Delsarte–Yudin bounds for 39 particles on a circle with the soft-core repulsion 1/(1 + (r/0.6)³)

N = 39 classical particles lie on the unit circle in ℝ², and r is the chord between two. The energy E sums 1/(1 + (r/0.6)³) over all 741 pairs, and E₀ is its minimum. Particles may coincide.

Bounds are rounded outwards (lower ones down, upper ones up). Gaps and the slack on the trial come from the printed bounds.

Write 1/(1 + (r/0.6)³) as f(t), with t = x·y = 1 − r²/2. For a pair at the angle θ put P_k(t) = cos kθ. By the addition theorem, each structure factor S_k = 1 + (2/39) Σ_pairs P_k(t) is a sum of squares. For h = Σ c_k P_k,
E = 760.5 c₀ − 19.5 h(1) + Σ_pairs (f − h) + 19.5 Σ_(k≥1) c_k S_k,
so E₀ ≥ 760.5 c₀ − 19.5 h(1) if h ≤ f and c₁, c₂, … ≥ 0. Numerically f = 0.242 + 0.358 P₁ + 0.223 P₂ + 0.123 P₃ + 0.0589 P₄ + 0.0223 P₅ + 0.00381 P₆ − 0.00404 P₇ − 0.00628 P₈ − 0.00595 P₉ + … The negative P₇ term rules out h = f.

Linear programs find h, and interval arithmetic proves h ≤ f. The dual optimum (uncertified) gives a particle w partners at each contact point t, and its first negative S_k shows the least degree worth trying next.
degree | t (w) with w ≥ 0.01 | f(t) | lower bound | next S_k ≤ −0.002 (k ≤ 39) | seconds
1 | −0.026 (38) | 0.068 | 50 | S₂ = −37 | 0.08
2 | −1 (12.9), 0.473 (25.1) | 0.026, 0.166 | 88.1 | S₃ = −37 | 0.08
3 | −0.711 (19.3), 0.683 (18.7) | 0.033, 0.3 | 121.6 | S₄ = −37 | 0.1
4 | −1 (7.8), −0.317 (15.5), 0.788 (14.8) | 0.026, 0.048, 0.439 | 145.2 | S₅ = −37 | 0.06
5 | −0.873 (12.6), −0.052 (12.4), 0.783 (10.8), 1 (2.2) | 0.029, 0.066, 0.43, 1 | 157.07 | S₆ = −28 | 0.07
7 | −0.994 (5.2), −0.696 (9.5), 0.007 (9.7), 0.709 (9.7), 1 (3.9) | 0.026, 0.033, 0.072, 0.327, 1 | 159.660 | S₁₀ = −3.8 | 0.09
10 | −1 (4.9), −0.707 (9.8), 0 (9.8), 0.707 (9.8), 1 (3.9) | 0.026, 0.033, 0.071, 0.325, 1 | 159.661 | – | 0.1

The best of 300 descents puts the particles on 8 sites, to within r = 0.02: 7 sites holding 5 and 1 site holding 4. Between sites t runs from −1 to 0.741. Its S_k start 0.0013, 0.0028, 0.0072, 0.020, 0.056, 0.19, 1.2, 37, 0.73. Its verified energy gives 159.661 ≤ E₀ ≤ 159.830. Random positions average 179.55, so the correlation energy (the amount that the upper bound saves) is 19.72. Relative to the correlation energy, the gap is 557% at degree 1, 364% at 2, 194% at 3, 74% at 4, 14% at 5, 0.86% at 7 and 0.86% at 10.

A short certificate is exactly
h = 0.235575 + 0.34557 P₁ + 0.2143 P₂ + 0.11746 P₃ + 0.05646 P₄ + 0.02272 P₅ + 0.00679 P₆ + 0.0011 P₇,
with h ≤ f proved on 31 subintervals. It has h(1) = 0.999975 against f(1) = 1, so E₀ ≥ 159.655. Its slack on the trial is 0.175. From unrounded values, the S_k supply 76.6% of that, including S₁ (4.9%), S₂ (6.8%), S₃ (9.5%), S₄ (12.4%), S₅ (14.2%), S₆ (14.3%) and S₇ (14.5%). The table shares out the rest, assigning the trial's pairs to the nearest local minimum of f − h.
t | P₁, P₂, P₃, P₄, P₅, P₆, P₇ | f | h | pairs | share of slack
−0.976 | −0.976, 0.905, −0.791, 0.639, −0.456, 0.251, −0.034 | 0.026758 | 0.026747 | 95 | 0.8%
−0.706 | −0.706, −0.003, 0.71, −1, 0.702, 0.009, −0.715 | 0.033136 | 0.033136 | 190 | 0.6%
0.008 | 0.008, −1, −0.024, 0.999, 0.04, −0.999, −0.056 | 0.071748 | 0.071744 | 190 | 4.2%
0.709 | 0.709, 0.005, −0.701, −1, −0.717, −0.016, 0.694 | 0.327272 | 0.327265 | 190 | 16.7%
1 | 1, 1, 1, 1, 1, 1, 1 | 1.000000 | 0.999975 | 76 | 1.1%

The same h gives E₀ ≥ 0.1177875N² − 0.4999875N for every N.
N | lower | trial's sites × occupancy | upper
37 | 142.751 | 2×5 + 6×4 + 1×3 | 143.490
38 | 151.085 | 6×5 + 2×4 | 151.379
39 | 159.655 | 7×5 + 1×4 | 159.830
40 | 168.460 | 1×6 + 6×5 + 1×4 | 168.890
41 | 177.501 | 1×6 + 7×5 | 177.714

Must particles come close? If all pairs have r ≥ r₀, h ≤ f is only needed there, and degree 39 gives E ≥ 159.731 for r₀ = 0.02 and E ≥ 160.070 for r₀ = 0.05. The last exceeds the upper bound, so every ground state has a pair with r < 0.05.